Blume–Capel model on the hyperkagome lattice, with J₁, J₂′ and D

The infinite hyperkagome lattice has sites (1,−1,−1), (2,0,−1), (−1,1,−1), (1,0,0), (0,1,0), (−1,2,0), (−1,−1,1), (0,0,1), (2,2,1), (0,−1,2), (2,1,2), (1,2,2), repeated with periods (4,0,0), (0,4,0) and (0,0,4), with metric R² = x² + y² + z². Each site has a spin S = 0 or ±1, and H = Σ J SᵢSⱼ + Σ D Sᵢ², counting each pair once, with couplings labelled by symmetry class.

class | R² | example | pairs per site
1 | 2 | (1,0,0) to (0,1,0) | 2
2′ | 6 | (1,0,0) to (−1,−1,1) | 1

Bound the ground-state energy per site, E₀, for (J₁, J₂′, D) = (2, −1, 2), (3, 1, 3), (6, 1, −1) and (5, −2, 1).

With spatial averages Q = ⟨S²⟩ and C = ⟨SᵢSⱼ⟩, the energy per site is E = 2J₁C₁ + J₂′C₂′ + DQ. An inequality that holds in every state of a small cluster can be averaged over all the cluster's symmetry images. That makes it a linear constraint on these moments in any configuration, periodic or not. Below, a, b, c, … are the values on a cluster's sites, in order, and brackets give the classes of their pairs. Each step adds a constraint that the last optimum violates, and minimizes E again. The steps were picked from a wider search, with the final certificate known.

For (2, −1, 2), E = 2Q + 4C₁ − C₂′. Term by term, E ≥ −5 at the moments (Q, C₁, C₂′) = (0, −1, 1).
On the pair a (1,0,0), b (−1,−1,1) [in class 2′], the integer N = a−b has ⟨N⟩ = 0 and ⟨N²⟩ = 2Q − 2C₂′, so N(N−1) ≥ 0 gives L₁ = Q − C₂′ ≥ 0. It was −1 at the last optimum; now linear programming gives E ≥ −4 at (0, −1, 0).
On (1,0,0), (0,1,0) [in class 1], b² + ab ≥ 0 in all 3² states, so L₂ = Q + C₁ ≥ 0. It was −1; now E ≥ −3 at (1, −1, 1).
On the equilateral triangle a (1,0,0), b (0,1,0), c (0,0,1) [all pairs in class 1], a² + b² + c² + 2ab + 2ac + 2bc ≥ 0 in all 3³ states, so L₃ = Q + 2C₁ ≥ 0. It was −1; now E ≥ −1 at (1, −1/2, 1).
On the sites of L₃, ab + ac + bc ≥ −1 in all 3³ states, so L₄ = 1 + 3C₁ ≥ 0. It was −1/2; now E ≥ −2/3 at (2/3, −1/3, 2/3).
The certificate is E + 2/3 = L₁ + L₃ + (2/3)L₄, in which no term is negative. From above, a search of periodic cells suggests S = −1 where 2x + 3y − z ≡ 0, 1, 3 mod 8; S = +1 for 4, 5, 7; otherwise S = 0 (24-site cell). Per cell SᵢSⱼ sums to −16 over 48 and 12 over 24 pairs, and the moments are (2/3, −1/3, 1/2), so −2/3 ≤ E₀ ≤ −1/2. The gap, 1/6, comes from L₁ = 1/6. The search did not close it.
Relative to the ordering energy (a uniformly random configuration’s energy minus this one’s), 4/3 + 1/2 = 11/6, the gap went 245%, 191%, 136%, 27%, 9.1%, and dropping one constraint widens it to 27% (L₁), 27% (L₃) or 27% (L₄). The simpler choice of S = −1 where 2x + z ≡ 0, 1 mod 4; otherwise S = +1 (12-site cell) has moments (1, −1/3, 1), so the certificate's nonzero term is L₃ = 1/3, and it lies 1/3 above the lower bound.

For (3, 1, 3), E = 3Q + 6C₁ + C₂′. With L₁ to L₄, E ≥ −1 at (0, 0, −1).
On (1,−1,−1), (1,0,0), (0,1,0) [ab, bc in class 1; ac in 2′], a² + c² + ab + 2ac + bc ≥ 0 in all 3³ states, so L₅ = Q + C₁ + C₂′ ≥ 0. It was −1; now E ≥ −1/3 at (2/3, −1/3, −1/3).
The certificate is E + 1/3 = 2L₃ + (1/3)L₄ + L₅. Take S = −1 at (3,2,0), (0,0,1), (2,1,2), (1,3,3); S = +1 at (0,1,0), (3,3,1), (1,2,2), (2,0,3); otherwise S = 0, with periods (4,0,0), (0,4,0), (0,0,4) (12-site cell). Per cell SᵢSⱼ sums to −8 over 24 and −4 over 12 pairs, which matches the optimum, so E₀ = −1/3.
Relative to the ordering energy, 2 + 1/3 = 7/3, the gap went 29%, 0, and dropping one constraint reopens it to 29% (L₃), 7.1% (L₄) or 29% (L₅). For general couplings the multipliers are D − J₂′ on L₃, (2J₁ + J₂′ − 2D)/3 on L₄ and J₂′ on L₅. Varying D alone, the proof holds for 1 ≤ D ≤ 7/2.

For (6, 1, −1), E = −Q + 12C₁ + C₂′. With L₁ to L₅, E ≥ −17/3 at (1, −1/3, −2/3).
On the sites of L₅, ab + ac + bc ≥ −1 in all 3³ states, so L₆ = 1 + 2C₁ + C₂′ ≥ 0. It was −1/3; now E ≥ −16/3 at (1, −1/3, −1/3).
The certificate is E + 16/3 = (10/3)L₄ + L₆ + (1 − Q). Take S = −1 at (3,2,0), (0,0,1), (2,2,1), (2,1,2), (2,0,3), (1,3,3); otherwise S = +1, with periods (4,0,0), (0,4,0), (0,0,4) (12-site cell). Per cell SᵢSⱼ sums to −8 over 24 and −4 over 12 pairs, which matches the optimum, so E₀ = −16/3.
Relative to the ordering energy, −2/3 + 16/3 = 14/3, the gap went 7.1%, 0, and dropping one constraint reopens it to 36% (L₄) or 7.1% (L₆). In this structure (2,0,3) and (2,2,1) and their periodic copies can each change at no cost, and no two share a term, so the residual entropy is at least (1/6) ln 2 per site.

For (5, −2, 1), E = Q + 10C₁ − 2C₂′. With L₁ to L₆, E ≥ −13/3 at (1, −1/3, 1).
The certificate is E + 13/3 = L₁ + (10/3)L₄ + (1 − C₂′). Take S = −1 where 2x + z ≡ 0, 1 mod 4; otherwise S = +1 (12-site cell). Per cell SᵢSⱼ sums to −8 over 24 and 12 over 12 pairs, which matches the optimum, so E₀ = −13/3.
Relative to the ordering energy, 2/3 + 13/3 = 5, dropping one constraint reopens the gap to 6.7% (L₁) or 33% (L₄). As Q = 1 + L₁ − (1 − C₂′), and Q ≤ 1 always, any configuration within ε of E₀ has 1 − ε ≤ Q ≤ 1.

The searches whose results were kept took 0.1 s.